Order of two Bloch levels at k = (0, 0, 1/2) in a monoclinic lattice with space group P2/m

A particle in the infinite continuum has H = −∇² + V, with

V = 0.3 C₁ + 0.4 C₂ − 0.4 C₃
C₁ = cos y
C₂ = cos x cos y
C₃ = cos y cos z

The coordinates are the phases bᵢ·r of the cell's reciprocal basis, so ∇² = ∂x² + 0.5∂x∂z + 1.25∂y² + 1.5∂z², with energies in units of ħ²b₁²/2m. Reciprocal vectors G = (h, j, l) have integer entries, and |G|² = h² + 0.5hl + 1.25j² + 1.5l².

At Bloch vector k = (0, 0, 1/2), sector A is even under (x, y, z) → (x, −y, z) and (−x, −y, −z). Sector B is odd under (−x, −y, −z) and (−x, y, −z). Bound their lowest levels, E_A and E_B, and Δ = E_B − E_A.

Bounds are rounded outwards (lower ones down, upper ones up), and each term in a sum's upper bound is rounded up. Percentages, and bounds on Δ for this V, come from the printed numbers.

Term by term, V ≥ v = −(0.3×1 + 0.4×1 + 0.4×1) = −1.1.

Sector A has symmetrized waves of kinetic energy 0.375, 1.125, 1.625, …, of which five are needed.

function | kinetic energy t | mean square
f₁ = cos(z/2) | 0.375 | 1/2
f₂ = cos y cos(z/2) | 1.625 | 1/4
f₃ = cos(x − z/2) cos y | 2.375 | 1/4
f₄ = cos(x + z/2) cos y | 2.875 | 1/4
f₅ = cos y cos(3z/2) | 4.625 | 1/4

C₁f₁ = f₂
C₂f₁ = (1/2) f₃ + (1/2) f₄
C₃f₁ = (1/2) f₂ + (1/2) f₅
Vf₁ = 0.1 f₂ + 0.2 f₃ + 0.2 f₄ − 0.2 f₅

So f₁ has energy θ = 0.375, and squared couplings (after normalization) w₂ = 0.1²/2 = 0.005, w₃ = 0.2²/2 = 0.02, w₄ = 0.2²/2 = 0.02 and w₅ = 0.2²/2 = 0.02. W = V − v is nonnegative with mean 1.1 in f₁, so Cauchy–Schwarz gives W ≥ |Wf₁⟩⟨Wf₁|/⟨f₁, Wf₁⟩ (Aronszajn). This rank-one term lifts the lowest level of −∇² + v from −0.725 to at least E, for any E between that and the next level, 0.025, at which Σ w/(t + v − E) ≤ 1.1²/(E + 0.725) − 1.1. At E = 0.02 the left side is 0.005/0.505 + 0.02/1.255 + 0.02/1.755 + 0.02/3.505 ≤ 0.010 + 0.016 + 0.012 + 0.006 = 0.044 and the right is at least 0.524, so E_A ≥ 0.02. V averages 0 in f₃, so f₁ + u f₃ has energy (0.375 + 0.2 u + 1.1875 u²)/(1 + 0.5 u²), and u = −0.1 gives E_A ≤ 0.37.

Sector B starts at t = 0.375, 1.125, 1.625, …, of which five are needed.

function | t | mean square
g₁ = sin(z/2) | 0.375 | 1/2
g₂ = cos y sin(z/2) | 1.625 | 1/4
g₃ = sin(x − z/2) cos y | 2.375 | 1/4
g₄ = sin(x + z/2) cos y | 2.875 | 1/4
g₅ = cos y sin(3z/2) | 4.625 | 1/4

C₁g₁ = g₂
C₂g₁ = −(1/2) g₃ + (1/2) g₄
C₃g₁ = −(1/2) g₂ + (1/2) g₅
Vg₁ = 0.5 g₂ − 0.2 g₃ + 0.2 g₄ − 0.2 g₅

Here θ = 0.375, and w₂ = 0.5²/2 = 0.125, w₃ = 0.2²/2 = 0.02, w₄ = 0.2²/2 = 0.02 and w₅ = 0.2²/2 = 0.02. Now W has mean 1.1, and E = 0.02 lies between −0.725 and 0.025. The sum is 0.125/0.505 + 0.02/1.255 + 0.02/1.755 + 0.02/3.505 ≤ 0.248 + 0.016 + 0.012 + 0.006 = 0.282, against 1.1²/0.745 − 1.1 ≥ 0.524, so E_B ≥ 0.02. V averages 0 in g₂, so g₁ + u g₂ has energy (0.375 + 0.5 u + 0.8125 u²)/(1 + 0.5 u²), and u = −0.37 gives E_B ≤ 0.29.

So far −0.35 ≤ Δ ≤ 0.27, which leaves the order open. Now let P project on a sector's n functions of least kinetic energy, listed above or not. Ritz's upper bound ignores the rest. Schur's lower bound keeps the couplings to them, but lowers V to −1.1 among them. Aronszajn's lowers W = V + 1.1 ≥ 0 to WP(PWP)⁻¹PW, and also bounds the second level, which Temple's inequality needs.

sector | n | Ritz (upper) | Schur | Aronszajn | Temple | (upper − best lower)/splitting | time
A | 1 | 0.38 | 0.02 | 0.02 | no bound | 377% | 5 ms
A | 4 | 0.371 | 0.328 | 0.330 | 0.267 | 43% | 5 ms
A | 9 | 0.3528 | 0.3462 | 0.3464 | 0.3221 | 6.7% | 6 ms
A | 20 | 0.347925 | 0.347866 | 0.347867 | 0.347288 | 0.061% | 7 ms
A | 44 | 0.3478751 | 0.3478739 | 0.3478739 | 0.3478556 | 0.0013% | 12 ms
B | 1 | 0.38 | 0.02 | 0.02 | no bound | 377% | 5 ms
B | 4 | 0.280 | 0.232 | 0.238 | 0.177 | 44% | 6 ms
B | 9 | 0.2590 | 0.2505 | 0.2508 | 0.2200 | 8.6% | 6 ms
B | 20 | 0.25249 | 0.25229 | 0.25229 | 0.25068 | 0.21% | 7 ms
B | 44 | 0.2523176 | 0.2523147 | 0.2523147 | 0.2522725 | 0.0030% | 10 ms
B | 98 | 0.25231495 | 0.25231494 | 0.25231494 | 0.25231489 | 1.0×10⁻⁵% | 25 ms

Hence −0.09556016 ≤ Δ ≤ −0.09555895, and B is lower. Among all the levels at this k (uncertified), E_A is band 2 and E_B is band 1.

First-order perturbation theory gives Δ = 0, missing the splitting. Second order gives 0.375 − 0.005/1.25 − 0.02/2 − 0.02/2.5 − 0.02/4.25 ≈ 0.348294 for A, which is provably too high, by about 0.44% of |Δ|. For B it gives 0.375 − 0.125/1.25 − 0.02/2 − 0.02/2.5 − 0.02/4.25 ≈ 0.252294, which is provably too low, by about 0.022% of |Δ|.

With λV in place of V, the two unrounded second-order sums predict Δ ≈ −0.096 λ².

λ | predicted | certified Δ
−1 | −0.0960 | [−0.0956, −0.0955]
0.25 | −0.00600 | [−0.00601, −0.00600]
0.5 | −0.0240 | [−0.0241, −0.0240]
1 | −0.0960 | [−0.0956, −0.0955]
2 | −0.384 | [−0.361, −0.360]
4 | −1.54 | [−1.05, −1.04]